Ten strictly correlated electrons in a dome-shaped dot with a dome-shaped core

In the continuous plane, ten electrons have a density ρ that is the sum of a part ∝ (1 − r²/4) for r < 2, holding 6, and a part ∝ (1 − r²/36)² for r < 6, holding 4. Pairs at distance d repel with w = 1/d. V is the least mean repulsion of any plan, a joint distribution of the 10 positions with density ρ.

Bounds on V and on integrals are rounded outwards (lower ones down, upper ones up), and percentages come from the printed numbers unless stated otherwise. The tangent's constant term is rounded down.

For a closed-form bound, project each position stereographically to a unit vector X in three dimensions, with r = 1.2 on the equator. Then 1/d = cc′/|X − X′| for c² = 2.4/(1.44 + r²). By its tangent in |X − X′|² near 1.5², 1/|X − X′| is at least 0.7037 + 0.2963 X·X′. The pair sums are squares of Σc and ΣcX less self-terms, and a mean square is at least the squared mean. With ∫ρc ≥ 8.164, ∫ρc² ≤ 7.403 and |∫ρcX| ≥ 0.47, this gives V ≥ ½[0.7037(8.164² − 7.403) + 0.2963(0.47² − 7.403)] ≥ 19.7.

Upper bounds. The mean number N(r) within r is 1, 2, … at r = 0.558, 0.805, 1.01, 1.20, 1.39, 1.60, 1.89, 2.73, 3.65. Cut ρ into 2000 thin annuli of equal weight, deal them into 200 equally likely configurations, optimize each one's angles and rotate it at random. Placing electrons at N(r) = t, 1 + t, 2 + t, … for 0 < t < 1 gives V ≤ 21.5754, the zigzag t, 2 − t, 2 + t, 4 − t, 4 + t, … gives 21.4913, and annealing the deal gives 21.4683 (7 s).

Lower bounds. Suppose w ≥ g = u(r) + u(r′) + Σ_{l≤L} K_l(r, r′) cos lθ at all radii and mutual angles θ, where each kernel K_l is positive semidefinite. Summed over all pairs and self-pairs, its term is a sum of squared multipole moments, which average at least those of ρ (zero for l > 0). So V ≥ 9∫ρu + ½∬ρρK₀ − ½Σ∫ρK_l(r, r). A semidefinite program finds g in 18 radial splines, and interval arithmetic checks it everywhere, lowering it slightly where needed. Gaps to the best plan are relative to its repulsion:
L | unknowns | V ≥ | gap | time | g at r = r′ = 1.4
0 | 171 | 16.0813 | 25% | 6 s | 0.357
1 | 342 | 19.9529 | 7.1% | 8 s | 0.501 + 0.200 cos θ
2 | 513 | 21.0721 | 1.8% | 6 s | 0.581 + 0.309 cos θ + 0.086 cos 2θ
3 | 684 | 21.3875 | 0.38% | 9 s | 0.627 + 0.378 cos θ + 0.133 cos 2θ + 0.038 cos 3θ
4 | 855 | 21.4392 | 0.14% | 10 s | 0.652 + 0.417 cos θ + 0.165 cos 2θ + 0.058 cos 3θ + 0.014 cos 4θ
6 | 1197 | 21.4406 | 0.13% | 17 s | 0.652 + 0.417 cos θ + 0.165 cos 2θ + 0.058 cos 3θ + 0.014 cos 4θ
Terms of g under 0.0005 in size are left out.

So 21.4406 ≤ V ≤ 21.4683. What follows is uncertified. In the best plan, multipole fluctuations account for 3% of the unrounded gap (l = 0), 9% (l = 1), 3% (l = 2), 3% (l = 3) and 2% (l = 4). The rest is any other l, w − g on the plan's pairs, and discretization.

The bound's derivative approximates the Kantorovich potential v = δV/δρ; a trap −v would balance the repulsion. The last three columns are averages over the best plan, for an electron at r and for the count within r:
r | N(r) | ρ | v − v(4.8) | r² × outward force | distance to nearest neighbour | count's variance
0.25 | 0.21 | 1.0 | 5.11 | 0.03 | 1.0 | 0.16
0.43 | 0.60 | 1.0 | 4.97 | 0.18 | 1.1 | 0.24
0.71 | 1.58 | 0.94 | 4.60 | 0.82 | 1.0 | 0.24
0.92 | 2.55 | 0.85 | 4.22 | 1.62 | 1.1 | 0.35
1.1 | 3.47 | 0.77 | 3.86 | 2.50 | 1.1 | 0.25
1.3 | 4.54 | 0.65 | 3.44 | 3.52 | 1.1 | 0.65
1.5 | 5.56 | 0.51 | 3.04 | 4.44 | 1.2 | 0.46
1.7 | 6.43 | 0.35 | 2.67 | 5.20 | 1.3 | 0.25
2.2 | 7.41 | 0.079 | 1.88 | 6.49 | 1.6 | 0.35
3.1 | 8.42 | 0.057 | 0.938 | 7.75 | 2.3 | 0.27
4.1 | 9.39 | 0.030 | 0.303 | 8.44 | 3.0 | 0.24
4.8 | 9.81 | 0.014 | 0 | 8.70 | 3.7 | 0.15

How closely the rounded series for g follow w at r = r′ = 1.4 (rounded and not yet lowered, they can slightly exceed it):
θ | w | L = 1 | L = 2 | L = 4 | L = 6
15° | 2.736 | 0.694 | 0.954 | 1.246 | 1.246
30° | 1.380 | 0.674 | 0.892 | 1.089 | 1.089
45° | 0.933 | 0.642 | 0.799 | 0.892 | 0.892
60° | 0.714 | 0.601 | 0.693 | 0.713 | 0.713
75° | 0.587 | 0.553 | 0.586 | 0.583 | 0.583
90° | 0.505 | 0.501 | 0.495 | 0.501 | 0.501
105° | 0.450 | 0.449 | 0.427 | 0.449 | 0.449
120° | 0.412 | 0.401 | 0.384 | 0.412 | 0.412
150° | 0.370 | 0.328 | 0.356 | 0.366 | 0.366
180° | 0.357 | 0.301 | 0.358 | 0.356 | 0.356

Each program's dual is a relaxed pair distribution. In any plan 10 + 2⟨Σ_{i<j} cos lθ⟩ is a mean square, but these distributions need to keep it nonnegative only for l ≤ L:
l | L = 1 | L = 2 | L = 4 | L = 6 | plan
1 | 0.1 | 0.2 | 0.4 | 0.4 | 0.4
2 | −72 | 1.7 | 0.6 | 0.5 | 0.4
3 | 33 | −60 | 4 | 4 | 4
4 | 79 | 44 | 5 | 4 | 3
5 | −22 | 8 | −1.8 | 3 | 2.6
6 | −41 | 52 | 43 | 41 | 35

Some of the plan's configurations, as radii and angles from the outermost, with their repulsion before rounding:
3.6 at 0°, 3.3 at 118°, 2.5 at 271°, 2.1 at 197°, 1.2 at 84°, 1.2 at 19°, 1.1 at 312°, 0.99 at 152°, 0.86 at 237°, 0.18 at 46°: repulsion 21.4
4.3 at 0°, 3.1 at 131°, 2.5 at 268°, 1.7 at 200°, 1.4 at 21°, 1.3 at 85°, 1.1 at 316°, 0.87 at 150°, 0.77 at 246°, 0.30 at 33°: repulsion 21.4
4.6 at 0°, 3.0 at 146°, 2.3 at 277°, 1.6 at 211°, 1.5 at 34°, 1.3 at 97°, 1.2 at 330°, 0.83 at 160°, 0.71 at 259°, 0.39 at 44°: repulsion 21.5
4.7 at 0°, 3.1 at 160°, 2.1 at 287°, 1.7 at 45°, 1.5 at 222°, 1.4 at 109°, 1.1 at 343°, 0.82 at 169°, 0.65 at 270°, 0.46 at 57°: repulsion 21.5
4.7 at 0°, 3.2 at 175°, 1.9 at 298°, 1.8 at 56°, 1.5 at 232°, 1.5 at 120°, 1.1 at 356°, 0.83 at 177°, 0.58 at 280°, 0.53 at 72°: repulsion 21.5